Cutting a sawtooth ring of 8 triangles into fragments: lower bounds in the Hubbard model

The 16 sites have one orbital each, and the 24 bonds are 1–2–…–8, 1–8, 1–9, 1–10, 2–9, 2–11, 3–11, 3–12, 4–12, 4–13, 5–13, 5–14, 6–14, 6–15, 7–15, 7–16, 8–10 and 8–16. The Hamiltonian is H = −t Σ hᵢⱼ + U Σ nᵢ↑nᵢ↓, where hᵢⱼ = Σσ (c†ᵢσ cⱼσ + h.c.) hops along a bond. Here t = −1 and U = 12, so energies are in units of |t|.

We bound E₀, the lowest energy of this finite lattice model with 14 electrons, using interacting pieces of at most five sites.

Bounds are rounded outwards (lower ones down, upper ones up), unless marked “about”. Gaps and percentages come from the printed numbers.

From above, the best determinant found, with Sᶻ = 4, gives −6.651 and a matrix-product state of bond dimension 200 gives E₀ ≤ −8.542, with a hopping energy of −11.1. For a lower bound, put xᵢ = nᵢ − 1 and qᵢ = xᵢ²/2. Since Σxᵢ = −2, the on-site terms equal 12Σqᵢ − 12, and any multiple μ(Σxᵢ + 2) can be subtracted. If H is cut into pieces, E₀ is at least the sum of their lowest eigenvalues, each taken over all electron numbers N and spins S (Anderson's bound).

Start with the connected triples. Each term is shared equally among those of the 40 pieces that contain it. Here μ = −4.2, which leaves a constant of −3.6. Like pieces share a row.

piece | how many | N, S | energy ≥
0.2(h₁₂ + h₂₃) + 1.2(q₁ + q₂ + q₃) + 0.42(x₁ + x₂ + x₃) | 8 | 2, 0 | −0.190
0.2h₁₂ + (1/3)(h₁₉ + h₂₉) + 1.2(q₁ + q₂) + 2.4q₉ + 0.42(x₁ + x₂) + 0.84x₉ | 8 | 2, 1 | −0.339
0.2h₁₂ + (1/3)h₁,₁₀ + 1.2(q₁ + q₂) + 2.4q₁₀ + 0.42(x₁ + x₂) + 0.84x₁₀ | 16 | 2, 0 | −0.274
(1/3)(h₁₉ + h₁,₁₀) + 1.2q₁ + 2.4(q₉ + q₁₀) + 0.42x₁ + 0.84(x₉ + x₁₀) | 8 | 2, 0 | −0.349

So E₀ ≥ −3.6 − 8×0.190 − 8×0.339 − 16×0.274 − 8×0.349 = −15.008. The pieces' ground states disagree: ⟨h₁₉⟩ is −1.11 in {1, 8, 9} but −0.66 in {1, 2, 9} (the symmetry-averaged trial state has −0.41), and ⟨q₁⟩ is 0.172 in {1, 2, 9} but 0.240 in {1, 9, 10} (the trial state has 0.099). Moving a little of a term to the piece where it contributes the higher energy raises the sum.

The next table tunes the shares, then adds a free-electron piece that spans the whole graph (its minimum is −Σ|one-electron levels|), and then lets overlapping pieces trade terms Sᵢ·Sⱼ, xᵢxⱼ and longer hops that cancel in the sum. Each entry has its own tuned μ. A piece that lies inside a larger one is dropped.

pieces | how many | sites in each | equal | tuned | free piece | trades | gap/hopping energy | seconds
bonds | 24 | 2 | −21.96 | −21.81 | −17.88 | −17.88 | 84% | 0.3
stars (a site and its neighbours) | 8 | 5 | −10.04 | −9.74 | −9.74 | −9.72 | 11% | 1.1
connected triples | 40 | 3 | −14.96 | −10.47 | −10.47 | −10.46 | 17% | 1.2
triangles | 8 | 3 | −10.51 | −10.51 | −10.51 | −10.51 | 18% | 0.2
connected sets of four | 64 | 4 | −14.06 | −10.03 | −10.03 | −9.98 | 13% | 3.5

For the stars, the three steps remove 20%, 0% and 1% of the equal shares' gap. Without the free piece, the tuned bonds do worse than simply dropping U, which gives about −21.74.

Here is a whole certificate on the stars, with the shares from the column “tuned” rounded. Here μ = −3.6, which leaves a constant of −4.8. Copies are images under the symmetries of H. A piece's slack is its mean in the symmetry-averaged trial state less its bound.

piece | copies | N, S | energy ≥ | slack
0.5(h₁₂ + h₂₃) + 0.4(h₁₉ + h₃,₁₁) + 0.6(h₂₉ + h₂,₁₁) + 2.7(q₁ + q₃) + 6.6q₂ + 6(q₉ + q₁₁) + 0.8(x₁ + x₃) + 2x₂ + 1.8(x₉ + x₁₁) | 8 | 4, 0 | −0.625 | 0.157

So E₀ ≥ −4.8 − 8×0.625 = −9.800. The best entry in the table of all the cuts gives −9.72 ≤ E₀ ≤ −8.542.